The low levels of He₄H₅¹²⁺ as a piece of the square lattice

Nuclei 1–9, of charges 2, 1, 2, 1, 1, 1, 2, 1, 2, are fixed in the xy plane at (0,2), (1,2), (2,0), (2,1), (2,2), (2,3), (2,4), (3,2) and (4,2), in units of 1.5. An electron in ℝ³, at distances r₁, …, r₉ from them, has H = −½Δ − 2/r₁ − 1/r₂ − 2/r₃ − 1/r₄ − 1/r₅ − 1/r₆ − 2/r₇ − 1/r₈ − 2/r₉ in atomic units. Which levels lie below −4.5, and in what order?

Bounds are rounded outwards (lower ones down, upper ones up). Gaps come from the printed bounds.

The point group D₄h makes the sites within {1,3,7,9} and {2,4,6,8} equivalent. Its 10 symmetry sectors are named here by a function that belongs to each, about the centroid, (s) being the invariant one and φ the azimuth; (x,y) and (xz) are 2-fold. The second level of (s) is called 2(s). One s orbital on each of the 9 sites spans 3×(s), 2×(x,y) and 2×(x²−y²), and the 27 p orbitals span 2×(s), 5×(x,y), 3×(z), 2×(xy), 2×(xz), 2×(x²−y²), 2×(z(x²−y²)) and 2×(sin 4φ).

The table gives the distances Rᵢⱼ and, from their unrounded values, the potential of the other charges Zⱼ and ⟨H⟩ (rounded up) in each nucleus's own 1s orbital.
site | to 1,3,7,9 | to 2,4,6,8 | to 5 | Σ Zⱼ/Rᵢⱼ | 1s energy
1 | 4.24 (×2), 6 | 1.5, 3.35 (×2), 4.5 | 3 | 3.09 | −5.08
2 | 1.5, 3.35 (×2), 4.5 | 2.12 (×2), 3 | 1.5 | 4.91 | −5.11
5 | 3 (×4) | 1.5 (×4) | – | 5.33 | −5.47

By Birman–Schwinger, the levels below −(3)²/2 are as many as the eigenvalues above 3 of Σ ZᵢPᵢₙ/n, where Zᵢ is site i's charge and Pᵢₙ projects on its shell n of Sturmians (hydrogen orbitals with exponent 3) in the inner product of −½Δ + 4.5. Past shell N, replacing 1/n by 0 can only lower that count, and by 1/(N+1) only raise it. The larger count is finite once 13/(N+1) < 3, from N = 4 on. Interval arithmetic gives these numbers of levels in each sector, and of states in all:
N | (s) | (x,y) | (x²−y²) | others | states | time
2 | ≥0 | ≥0 | ≥0 | ≥0 | ≥0 | 10 ms
3 | ≥0 | ≥0 | ≥0 | ≥0 | ≥0 | 10 ms
4 | 0–6 | 0–7 | 0–4 | 0–9 | 0–35 | 60 ms
6 | 1–3 | 0–2 | 0–2 | 0 | 1–9 | 0.1 s
8 | 1–2 | 1–2 | 1 | 0 | 4–7 | 0.3 s
12 | 2 | 2 | 1 | 0 | 7 | 1.9 s
So exactly 7 states, not counting spin, lie below −4.5.

Moving the exponent from 3 until a count changes encloses each level E.
level | N=4 (0.2 s) | N=8 (0.5 s) | N=13 (4.1 s) | functions | last gap/(−E)
1(s) | [−8.90, −4.07] | [−5.93, −5.70] | [−5.828, −5.803] | 588 | 0.4%
2(s) | [−6.75, −2.86] | [−5.64, −4.49] | [−5.23, −4.99] | 588 | 5%
1(x,y) | [−8.90, −3.38] | [−5.81, −4.95] | [−5.43, −5.27] | 1022 | 3%
2(x,y) | [−6.40, −2.37] | [−4.97, −3.97] | [−4.74, −4.54] | 1022 | 4%
1(x²−y²) | [−8.9, −3.0] | [−5.79, −4.57] | [−5.35, −5.12] | 560 | 4%
Of 8 pairs of levels in different sectors, these columns order 0, 1 and 6. N = 13 proves 1(s) < (1(x,y), 1(x²−y²), 2(s), not fully ordered) < 2(x,y).

The counts are also what Lehmann's method needs. If (H−λ)(H+4.5) is negative on the span of m independent trial functions of a sector, the top m of its counted levels lie above λ. With Ritz's upper bounds, even-tempered s, p, d and f Gaussians of that symmetry give
1(s) in [−5.817595, −5.817562] and 2(s) in [−5.13059, −5.13047] (193 functions, 81 s);
1(x,y) in [−5.358489, −5.358422] and 2(x,y) in [−4.66543, −4.66514] (237 functions, 240 s);
1(x²−y²) in [−5.253236, −5.253153] (159 functions, 46 s).
Taking the better of each pair of bounds, 1(s) < 1(x,y) < 1(x²−y²) < 2(s) < 2(x,y).

The first excitation, to 1(x,y), costs between 0.459 and 0.460.

With all lengths times 0.5, N = 13 gives 1(s) in [−10.396, −10.385], 1(x,y) in [−8.839, −8.805], 1(x²−y²) in [−8.054, −7.982], 2(s) in [−7.577, −7.512] and 2(x,y) in [−6.139, −6.059]. So these levels have the same order at both sizes.